21 free fermions in a floor plan of six rectangles

· A · ·
· B C D
E F · ·

The lettered columns are 3, 2, 3 and 1 wide, and the rows, from the top, 3, 1 and 3 high. Spinless fermions fill the lowest 21 levels λₙ of the continuum −∇² in their union, which has hard walls. Bound each level and the total energy. How sharp is Yang's inequality?

Bounds are rounded outwards (lower ones down, upper ones up). Gaps and percentages come from the printed bounds.

With area 27, the Li–Yau bound on the sum is 2π×21²/27 ≥ 102.6. Cutting the region into rectangles, and freeing each side that isn't entirely wall, lowers every level. A rectangle's levels are π² times the sum of (half-waves/length)² along x and y:

piece | size | hard on | levels/π²
A | 2×3 | left, right, top | (1/2)² + (1/6)² = 5/18; (1/2)² + (1/2)² = 1/2; (1/2)² + (5/6)² = 17/18; 1 + (1/6)² = 37/36; too high: 1 + (1/2)² = 5/4
B | 2×1 | left | (1/4)² + 0 = 1/16; (3/4)² + 0 = 9/16; (1/4)² + 1 = 17/16; too high: (3/4)² + 1 = 25/16
CD | 4×1 | right, bottom, top | (1/8)² + 1 = 65/64; (3/8)² + 1 = 73/64; too high: (5/8)² + 1 = 89/64
E | 3×3 | left, bottom, top | (1/6)² + (1/3)² = 5/36; (1/2)² + (1/3)² = 13/36; (1/6)² + (2/3)² = 17/36; (1/2)² + (2/3)² = 25/36; (5/6)² + (1/3)² = 29/36; (1/6)² + 1 = 37/36; (5/6)² + (2/3)² = 41/36; too high: (1/2)² + 1 = 5/4
F | 2×3 | right, bottom | (1/4)² + (1/6)² = 13/144; (1/4)² + (1/2)² = 5/16; (3/4)² + (1/6)² = 85/144; (1/4)² + (5/6)² = 109/144; (3/4)² + (1/2)² = 13/16; too high: (3/4)² + (5/6)² = 181/144

Hard partitions raise every level:

piece | size | levels/π²
AB | 2×4 | (1/2)² + (1/4)² = 5/16; (1/2)² + (1/2)² = 1/2; (1/2)² + (3/4)² = 13/16; 1 + (1/4)² = 17/16; (1/2)² + 1 = 5/4; 1 + (1/2)² = 5/4; too high: 1 + (3/4)² = 25/16
CD | 4×1 | (1/4)² + 1 = 17/16; (1/2)² + 1 = 5/4; too high: (3/4)² + 1 = 25/16
EF | 5×3 | (1/5)² + (1/3)² = 34/225; (2/5)² + (1/3)² = 61/225; (3/5)² + (1/3)² = 106/225; (1/5)² + (2/3)² = 109/225; (2/5)² + (2/3)² = 136/225; (4/5)² + (1/3)² = 169/225; (3/5)² + (2/3)² = 181/225; (1/5)² + 1 = 26/25; (4/5)² + (2/3)² = 244/225; 1 + (1/3)² = 10/9; (2/5)² + 1 = 29/25; (3/5)² + 1 = 34/25; 1 + (2/3)² = 13/9; too high: (6/5)² + (1/3)² = 349/225

Crouzeix–Raviart levels μₙ on triangles of diameter at most h give 1/λₙ ≤ 1/μₙ + (0.1893h)² (Liu). This proves λ₂₃ ≥ 14.6, which lets the Lehmann–Goerisch method turn 22 piecewise polynomial Ritz functions into lower bounds. Level by level, there are four lower bounds and two upper ones:

n | ≥ cut | ≥ enclosing 9×7 box | ≥ Liu | ≥ Lehmann | ≤ Ritz | ≤ partitioned
1 | 0.61 | 0.32 | 1.39 | 1.39577 | 1.39578 | 1.50
2 | 0.89 | 0.68 | 2.34 | 2.35496 | 2.35498 | 2.68
3 | 1.37 | 0.92 | 2.86 | 2.87434 | 2.87435 | 3.09
4 | 2.74 | 1.29 | 3.70 | 3.72952 | 3.72954 | 4.65
5 | 3.08 | 1.29 | 4.62 | 4.64620 | 4.64621 | 4.79
6 | 3.56 | 1.90 | 4.72 | 4.75225 | 4.75226 | 4.94
7 | 4.66 | 1.93 | 5.52 | 5.56211 | 5.56213 | 5.97
8 | 4.93 | 2.15 | 6.61 | 6.66688 | 6.66690 | 7.42
9 | 5.55 | 2.30 | 7.30 | 7.35842 | 7.35844 | 7.94
10 | 5.82 | 2.75 | 7.82 | 7.88766 | 7.88768 | 8.02
11 | 6.85 | 2.90 | 8.65 | 8.79064 | 8.79076 | 10.27
12 | 7.47 | 3.24 | 9.29 | 9.38634 | 9.38638 | 10.49
13 | 7.95 | 3.34 | 10.17 | 10.29313 | 10.29320 | 10.49
14 | 8.01 | 3.71 | 10.36 | 10.48091 | 10.48097 | 10.71
15 | 9.32 | 3.76 | 10.55 | 10.67173 | 10.67178 | 10.97
16 | 10.02 | 3.85 | 10.77 | 10.89309 | 10.89317 | 11.45
17 | 10.14 | 4.31 | 10.92 | 11.05299 | 11.05310 | 12.34
18 | 10.14 | 4.58 | 11.68 | 11.82447 | 11.82460 | 12.34
19 | 10.48 | 4.85 | 12.03 | 12.17376 | 12.17394 | 12.34
20 | 11.24 | 5.15 | 12.79 | 12.96006 | 12.96048 | 13.43
21 | 11.25 | 5.17 | 13.21 | 13.38918 | 13.38967 | 14.26

Below, bracketing sums the cut and partitioned columns, and the finer Liu row and the last row sum theirs. The other rows are separate runs. Rows with a polynomial degree use Lehmann–Goerisch and Ritz, on meshes that are plain or graded towards the re-entrant corners. Liu's totals are compared with the last upper bound.

method | size | total ≥ | total ≤ | gap/upper | time
bracketing | 5 and 3 pieces | 136 | 181 | 25% | –
Liu, h = 0.56 | 608 edges | 146.3 | – | 14% | 50 ms
Liu, h = 0.14 | 10208 edges | 167.3 | – | 1.1% | 1.0 s
degree 2 | 177 functions | no bound, as Ritz value 22 is 15.23 | 175.8 | – | 9 ms
degree 3 | 427 functions | 166.3 | 169.7 | 2.0% | 30 ms
degree 3, graded | 769 functions | 167.7 | 169.5 | 1.1% | 50 ms
degree 5, graded | 3191 functions | 169.1444 | 169.1464 | 0.0012% | 0.2 s

In the plane, Yang's second inequality limits each level to three times the mean of those before it. For n = 2 to 21, the Ritz values make that at most 4.19, 5.63, 6.63, 7.77, 9.01, 9.88, 10.9, 12.0, 13.2, 14.2, 15.3, 16.4, 17.5, 18.5, 19.4, 20.3, 21.0, 21.8, 22.6, 23.4. It comes closest at n = 13, where Lehmann's bound is 63% of the limit.